Two-dimensional Be²⁺, antisymmetric: finding a lower bound with a short, complete proof

Electrons 1 and 2 move in the xy plane around a fixed nucleus of charge 4. Their distances from it are a and b, and from each other u, and ∇ acts on the coordinates of both. E is the lowest level with orbital angular momentum 0 whose spatial wave function is antisymmetric in 1 and 2 and even under y → −y. In units of 1/4 bohr and 16 hartree
  H = −∇²/2 + V, with V = −1/a − 1/b + 1/(4u).
A large variational calculation gives E ≈ −2.14118 (computed), and the continuum for this symmetry starts at −2. The task is to prove a lower bound without a basis set.

Use Hylleraas's coordinates s = a + b, t = a − b and u. Let p = ab, and let c = (a² + b² − u²)/(2ab) be the cosine of the angle at the nucleus. So V = 1/(4u) − s/p, and the configurations are |t| ≤ u ≤ s. The lowest state is unique and has no nodes beyond those that its symmetry forces, so it is χ times a function of s, t and u that is even in t, where χ = st. As ∇²χ = 0, ∇²(χf) = χΔf, where Δf = ∇²f + 2∇χ·∇f/χ. Then
  |∇s|² = 2, |∇t|² = 2, |∇u|² = 2, ∇s·∇t = 0, ∇s·∇u = s(1 − c)/u, ∇t·∇u = t(1 + c)/u, Δs = 4/s + s/p, Δt = 4/t − t/p, Δu = 6/u.

The local energy of φ = χ exp(−S) is
  W = Hφ/φ = V + ΔS/2 − |∇S|²/2.
For any state ψ of this form, integration by parts gives ⟨ψ|H − W|ψ⟩ = ∫|∇ψ − ψ∇φ/φ|²/2 ≥ 0, so E ≥ inf W (Barta's inequality). Here S must be finite inside the region. It may have cusps, but no kink across a surface, which would add a delta function to W. To be checked by hand, the proof must be short, so allow at most 60 terms in the numerator of W minus a constant, as one fraction in s, t and u. Limits are for ε → 0⁺. Proved bounds are rounded outwards.

A beam search adds simple terms to S one at a time, within that limit, with constants sized from the variational calculation. At each step it keeps up to three forms of S, judged by their gap to the computed E and the length of the numerator, and in all it tries about 230. The steps below retrace the start of the winning form, and show in hindsight that all but the last fall short of the final bound. Each new term is compared with others that are picked afterwards, from those that do clearly worse, or from the best few of those that are too long for the search.

Start with S = αs, for which
  W = 2α/s + 1/(4u) − α² + (α − 2)s/(2p).
A search over simple configurations finds a few that bound inf W from above.
  At s = 1/ε + ε, t = 1/ε, u = 1/ε (electron 2 at the nucleus, electron 1 far away, in line on the same side of the nucleus), εW tends to C₁ = α − 2, which must not be negative.
  At s = 1/ε, t = 0, u = 1/ε (both far away, in line on opposite sides of the nucleus), W tends to W₁ = −α².
So inf W ≤ W₁ + 3C₁ = −α² + 3α − 6 = −15/4 − (2α − 3)²/4. Whatever the coefficients, that is at most −3.7.

Some candidates for a term βf, with all the coefficients optimized (computed):
  f | terms in the numerator | best β | inf W
  t⁴/(2 + s)³ | 55 | no gain (meaning under about 1% of what is left to gain)
  st²/(s² + t²) | 14 | −0.53 | −3.36
  t⁴/(10 + s)⁴ | 64 | no gain
  t²u/(2 + s)² | 65 | no gain
  t²/s | 8 | −0.24 | −2.56
  t²/u | 13 | −0.042 | −3.84
Another candidate within the limit, ln(5 + a) + ln(5 + b), does better at this step. But the winning form has f = t²/s, for which Δf = 12/s − 3t²/(sp), so that S = αs + βt²/s.
The winning form has one more term, ln(2 + s), which raises inf W to about −2.36 (computed). But no short proof is found beyond this step, so stop here.
This step's optimum has α ≈ 1.29 and β ≈ −0.236. To leave room to round the coefficients, aim for E ≥ −2.6. The best bound proved along the way is E ≥ −2.4, with S = 11s/10 − 3t²/(10s) + 3 ln(2 + s)/5, but its proof is not short enough to check by hand.

Round the coefficients to fractions one at a time, optimizing the rest again. Repeat with larger denominators, and keep the shortest proof found. With S = 13s/10 − 7t²/(30s),
  ∂S/∂s = 13/10 + 7t²/(30s²)
  ∂S/∂t = −7t/(15s)
  ∂S/∂u = 0
  ΔS = 12/(5s) + 13s/(10p) + 7t²/(10sp)
Multiply W + 2.6 by D = 900s⁴u(s² − t²), which is positive, one part at a time:
  D(V + 2.6) = 225s⁶ − 3600s⁵u − 225s⁴t² + 2340s⁶u − 2340s⁴t²u
  DΔS/2 = 3420s⁵u + 180s³t²u
  D|∇S|²/2 = u(39s² + 7t²)²(s² − t²) + 196s²t²u(s² − t²)
    = 1521s⁶u − 779s⁴t²u − 693s²t⁴u − 49t⁶u
  N = D(W + 2.6) = 225s⁶ − 180s⁵u − 225s⁴t² + 180s³t²u + 819s⁶u − 1561s⁴t²u + 693s²t⁴u + 49t⁶u
Take out squares, and factors that can't be negative in any configuration:
  N = s⁴(45 + 28u)(s² − t²) + 7u(113s² + 7t²)(s² − t²)² + 180s³(s − u)(s² − t²)
In the final forms, every term is a product of squares and of factors that are nonnegative in the allowed ranges, so W ≥ −2.6 everywhere, and E ≥ −2.6.